Five impenetrable particles of unequal masses

Point particles of masses 2, 4, 4, 4 and 3 keep that order in a hard box of length 1. H = −Σ(1/mᵢ)∂ᵢ², and ψ vanishes at every contact, so this is a billiard in a 5-simplex. Bound its ground energy E, in units of π².

Bounds are rounded outwards (lower ones down, upper ones up). Percentages come from the printed bounds.

Equal masses m are free fermions with E = 55/m, and adding mass lowers E, so 55/4 ≤ E ≤ 55/2.

Let s₀, …, s₅ be the gaps. Their product φ is positive, and its local energy Hφ/φ, whose minimum is a lower bound (Barta), is 1/(s₀s₁) + 1/(2s₁s₂) + 1/(2s₂s₃) + 1/(2s₃s₄) + 2/(3s₄s₅). Apply AM–GM with the weights (8, 4, 5, 4, 7)/28. The resulting monomial is least at s = (8, 12, 9, 9, 11, 7)/56, so π²E ≥ 8×28³/(7⁷·8⁸·9¹⁸·11¹¹·12¹²·16¹⁶·20⁵·21⁷)^(1/28), or E ≥ 11.09.

Dropping the kinetic energy of every (k + 1)-th particle turns it into a wall that may stand anywhere. A block between walls costs e/length², and by Hölder the blocks together cost at least (Σ∛e)³. Unequal blocks are triangles and tetrahedra, certified by finite elements. Their e and all cube roots are rounded down.

k | frozen particles | blocks' masses and e | cost
1 | 1, 3, 5 | (4) 1/4; (4) 1/4 | (0.629 + 0.629)³ ≥ 1.990
1 | 2, 4 | (2) 1/2; (4) 1/4; (3) 1/3 | (0.793 + 0.629 + 0.693)³ ≥ 9.460
2 | 1, 4 | (4, 4) 5/4; (3) 1/3 | (1.077 + 0.693)³ ≥ 5.545
2 | 2, 5 | (2) 1/2; (4, 4) 5/4 | (0.793 + 1.077)³ ≥ 6.539
2 | 3 | (2, 4) 1.821; (4, 3) 1.450 | (1.221 + 1.131)³ ≥ 13.01
3 | 1, 5 | (4, 4, 4) 7/2 | (1.518)³ ≥ 3.497
3 | 2 | (2) 1/2; (4, 4, 3) 3.888 | (0.793 + 1.572)³ ≥ 13.22
3 | 3 | (2, 4) 1.821; (4, 3) 1.450 | (1.221 + 1.131)³ ≥ 13.01
3 | 4 | (2, 4, 4) 4.581; (3) 1/3 | (1.660 + 0.693)³ ≥ 13.02

Each particle moves in k of its k + 1 rows, so E ≥ 1.990 + 9.460 ≥ 11.45, E ≥ (5.545 + 6.539 + 13.01)/2 ≥ 12.54 and E ≥ (3.497 + 13.22 + 13.01 + 13.02)/3 ≥ 14.24. From above, try Πsᵃ, with a power a for each gap.

gap | adjacent Σ1/m | a | Σ(1/m)/(2a − 1) | mean s
s₀ | 1/2 | 3/2 | 1/4 | 4/24 = 0.167
s₁ | 1/2 + 1/4 = 3/4 | 7/4 | 3/10 | 4.5/24 = 0.188
s₂ | 1/4 + 1/4 = 1/2 | 3/2 | 1/4 | 4/24 = 0.167
s₃ | 1/4 + 1/4 = 1/2 | 3/2 | 1/4 | 4/24 = 0.167
s₄ | 1/4 + 1/3 = 7/12 | 3/2 | 7/24 | 4/24 = 0.167
s₅ | 1/3 | 5/4 | 2/9 | 3.5/24 = 0.146

With Σ(2a + 1) = 24 and the fourth column's sum, Dirichlet's integral gives π²E ≤ 23×22×(563/360)/4. A polynomial factor improves on it:

degree | terms | E ≤ | excess over 14.24 | time
0 | 1 | 20.05 | 41% | 5 ms
1 | 6 | 20.02 | 41% | 5 ms
2 | 21 | 18.53 | 30% | 5 ms
3 | 56 | 18.28 | 28% | 8 ms

So 14.24 ≤ E ≤ 18.28, where the lower bound is that of k = 3. The last trial state has the mean gaps (0.162, 0.188, 0.167, 0.167, 0.173, 0.143).